Two atoms in a one-dimensional trap with a point barrier

Atoms A and B of masses 1 and 3 move on a continuous line, each in a harmonic trap with ħ = ω = 1, at whose centre sits a fixed point barrier C. Pairs repel by gδ(x − x′), with g(AB) = 5, g(AC) = 3 and g(BC) = 10. E is the lowest level of even parity.

Bounds are rounded outwards (lower ones down, upper ones up). Gaps come from the printed numbers.

In mass-scaled coordinates this is a plane oscillator, where a pair of reduced mass μ makes a δ line of strength γ = g√μ: 5√(3/4) = 4.3301 for AB, 3√1 = 3.0000 for AC and 10√3 = 17.321 for BC. Each ordering fills a wedge of angle φ, with cos²φ = (3/4) × 1/1² = 3/4 (30.00°) for BAC, cos²φ = (3/4) × 3/3² = 1/4 (60.00°) for ABC and φ = 90° for ACB. Free levels are 1, 3, 3, 3, 5, 5, 5, 5, …, and hard cores on all three pairs give 1 + 180°/90.00° in ACB, so 1 ≤ E ≤ 3.

In the free state with (0, 0) quanta along and across AB, √π V = 4.3301 + 3.0000 + 17.321 ≈ 24.651, so first order estimates 1 + 24.651/√π = 14.908, beyond even the hard-core value.

Weinstein weakens each line by letting it act on only n Hermite modes. With G their free resolvent, each negative eigenvalue of 1/γ + G(ε) is a level lifted above ε. Take ε = 2.37 and the mode exp(−x²/2), which leaves 1.87 for the motion across. On one line G = Γ(−0.685)/2Γ(−0.185) = 0.3344. Between lines √π G = Σⱼ C(2j, j) 4⁻ʲ cos²ʲφ/(2j + 1 − ε):
AB and AC: −1/1.37 + (3/8)/0.63 + (27/128)/2.63 + (135/1024)/4.63 + 0.0865/6.63 + …, so the whole series gives G = 0.0020
AB and BC: −1/1.37 + (1/8)/0.63 + (3/128)/2.63 + (5/1024)/4.63 + 0.00107/6.63 + …, so G = −0.2941
AC and BC: −1/1.37, so G = −0.4118.
On AB, AC and BC, 1/γ + G = [[0.2309 + 0.3344, 0.0020, −0.2941], [0.0020, 0.3333 + 0.3344, −0.4118], [−0.2941, −0.4118, 0.0577 + 0.3344]], with eigenvalues −0.0083, 0.596 and 1.04. Of one free level under 2.37, none can stay, so E ≥ 2.37. At 2.42, [[0.621, 0.047, −0.270], [0.047, 0.723, −0.397], [−0.270, −0.397, 0.448]] lifts zero of one, too few.

Rayleigh–Ritz with polynomials in each wedge's polar coordinates gives upper bounds. Gaps are relative to the shift from 1, about 1.81.
n | trial functions | lower | upper | gap | time
1 | hard cores | 2.37 | 3.00 | 35% | 0.12 s
2 | 19 | 2.781 | 2.818 | 2.0% | 0.14 s
4 | 61 | 2.8061 | 2.8103 | 0.23% | 0.19 s
8 | 127 | 2.80932 | 2.81024 | 0.051% | 0.34 s
16 | 271 | 2.80998 | 2.81023 | 0.014% | 0.77 s
32 | 433 | 2.810158 | 2.810229 | 0.0039% | 2.4 s
So 2.810158 ≤ E ≤ 2.810229. Eight modes give 2.623 without AB (whose trial ⟨V⟩ is 0.014), 2.382 without AC (whose trial ⟨V⟩ is 0.123) and 2.021 without BC (whose trial ⟨V⟩ is 0.036).

The same methods enclose the other low levels of this symmetry.
level | free | bounds (lower at n = 8) | all cores hard
second | 3 | [3.739736, 3.739811] | 1 + 180°/60.00° ≈ 4.000 in ABC
third | 3 | [4.66381, 4.66436] | 3 + 180°/90.00° ≈ 5.000 in ACB
fourth | 3 | [4.7803, 4.7830] | 1 + 360°/90.00° ≈ 5.000 in ACB
fifth | 5 | [5.66321, 5.66343] | 3 + 180°/60.00° ≈ 6.000 in ABC
sixth | 5 | [5.825702, 5.825783] | 1 + 180°/30.00° ≈ 7.000 in BAC

Scaling all couplings:
g(AB), g(AC), g(BC) | lower at n = 16 | upper
0.5, 0.3, 1 | 1.86492 | 1.86508
2.5, 1.5, 5 | 2.64288 | 2.64321
10, 6, 20 | 2.89954 | 2.89974
50, 30, 100 | 2.97832 | 2.97847